Delsarte–Yudin bounds for 33 particles on the sphere S² with the flat-topped repulsion exp(−(r/0.6)⁸)

N = 33 classical particles lie on the unit sphere in ℝ³, and r is the chord between two. The energy E sums exp(−(r/0.6)⁸) over all 528 pairs, and E₀ is its minimum. Particles may coincide.

Bounds are rounded outwards (lower ones down, upper ones up). Gaps and the slack on the trial come from the printed bounds, and shares of the slack are rounded so that they add up.

Write exp(−(r/0.6)⁸) as f(t), with t = x·y = 1 − r²/2. The zonal polynomials of S² are P₁ = t, P₂ = (3t² − 1)/2, P₃ = (5t³ − 3t)/2, P₄ = (35t⁴ − 30t² + 3)/8, P₅ = (63t⁵ − 70t³ + 15t)/8, … By the addition theorem, each structure factor S_k = 1 + (2/33) Σ_pairs P_k(t) is a sum of squares. For h = Σ c_k P_k,
E = 544.5 c₀ − 16.5 h(1) + Σ_pairs (f − h) + 16.5 Σ_(k≥1) c_k S_k,
so E₀ ≥ 544.5 c₀ − 16.5 h(1) if h ≤ f and c₁, c₂, … ≥ 0. Numerically f = 0.0816 + 0.223 P₁ + 0.307 P₂ + 0.314 P₃ + 0.249 P₄ + 0.137 P₅ + 0.0126 P₆ − 0.0877 P₇ − 0.140 P₈ − 0.139 P₉ + … The negative P₇ term rules out h = f.

Linear programs find h, and interval arithmetic proves h ≤ f. The dual optimum (uncertified) gives a particle w partners at each contact point t, and its first negative S_k shows the least degree worth trying next. Up to degree 4 nothing beats h = 0 noticeably.
degree | t (w) with w ≥ 0.01 | f(t) | lower bound | next S_k ≤ −0.002 (k ≤ 30) | seconds
5 | −0.785 (8.7), −0.045 (14), 0.705 (9.2) | <10⁻¹², <10⁻¹², 0.001 | 0.11 | S₆ = −7.7 | 0.1
7 | −0.878 (5), −0.417 (9.6), 0.205 (10.2), 0.741 (6.9), 1 (0.2) | <10⁻¹², <10⁻¹², <10⁻¹², 0.014, 1 | 4.90 | S₈ = −2.1 | 0.07
9 | −1 (0.81), −0.812 (5.3), −0.369 (9), 0.216 (9.7), 0.737 (6.9), 1 (0.24) | <10⁻¹², <10⁻¹², <10⁻¹², <10⁻¹², 0.01, 1 | 5.18 | S₁₁ = −4.4 | 0.08
12 | −1 (0.35), …, −0.219 (4.7), 0.23 (9.1), 0.737 (6.9), 1 (0.25) | <10⁻¹², …, <10⁻¹², <10⁻¹², 0.01, 1 | 5.25 | S₁₃ = −3.6 | 0.2
30 | −0.908 (3.4), …, 0.125 (5.7), 0.303 (4.4), 0.738 (6.8), 1 (0.25) | <10⁻¹², …, <10⁻¹², <10⁻¹², 0.011, 1 | 5.36 | – | 0.3

The best of 300 descents puts the particles on 24 sites, to within r = 0.02: 9 sites holding 2 and 15 sites holding 1. Between sites t runs from −0.964 to 0.734. Its S_k start 0.39, 0.20, 0.045, 0.18, 0.089, 0.22, 0.34, 3.1, 6.5. Its verified energy gives 5.36 ≤ E₀ ≤ 9.37. Relative to the upper bound, the gap is 99% at degree 5, 48% at 7, 45% at 9, 44% at 12 and 43% at 30.

A short certificate is exactly
h = 0.0389 + 0.119 P₁ + 0.18 P₂ + 0.209 P₃ + 0.194 P₄ + 0.147 P₅ + 0.082 P₆ + 0.03 P₇,
with h ≤ f proved on 23 subintervals. It has h(1) = 0.9999 against f(1) = 1, so E₀ ≥ 4.68. Its slack on the trial is 4.69. From unrounded values, the S_k supply 59.6% of that, including S₁ (16.3%), S₂ (12.8%), S₃ (3.3%), S₄ (12.6%), S₅ (4.6%), S₆ (6.4%) and S₇ (3.6%). The table shares out the rest, assigning the trial's pairs to the nearest local minimum of f − h.
t | P₁, P₂, P₃, P₄, P₅, P₆, P₇ | f | h | pairs | share of slack
−0.881 | −0.881, 0.664, −0.388, 0.1, 0.152, −0.329, 0.407 | <10⁻¹² | −0.0005 | 70 | 2.5%
−0.426 | −0.426, −0.228, 0.446, −0.161, −0.233, 0.316, −0.051 | <10⁻¹² | −0.0008 | 152 | 5.6%
0.21 | 0.21, −0.434, −0.292, 0.218, 0.316, −0.06, −0.294 | <10⁻¹² | −0.0002 | 181 | 15.3%
0.741 | 0.741, 0.324, −0.094, −0.365, −0.411, −0.255, 0.002 | 0.0138 | 0.0135 | 116 | 17.0%
1 | 1, 1, 1, 1, 1, 1, 1 | 1.0000 | 0.9999 | 9 | under 0.1%

The same h gives E₀ ≥ 0.01945N² − 0.49995N for every N.
N | lower | trial's sites × occupancy | upper
31 | 3.19 | 7×2 + 17×1 | 7.33
32 | 3.91 | 9×2 + 14×1 | 9.29
33 | 4.68 | 9×2 + 15×1 | 9.37
34 | 5.48 | 10×2 + 14×1 | 10.40
35 | 6.32 | 11×2 + 13×1 | 11.41

Must particles come close? If all pairs have r ≥ r₀, h ≤ f is only needed there, and degree 30 gives E ≥ 6.42 for r₀ = 0.2, E ≥ 7.89 for r₀ = 0.3 and E ≥ 9.88 for r₀ = 0.4. The last exceeds the upper bound, so every ground state has a pair with r < 0.4.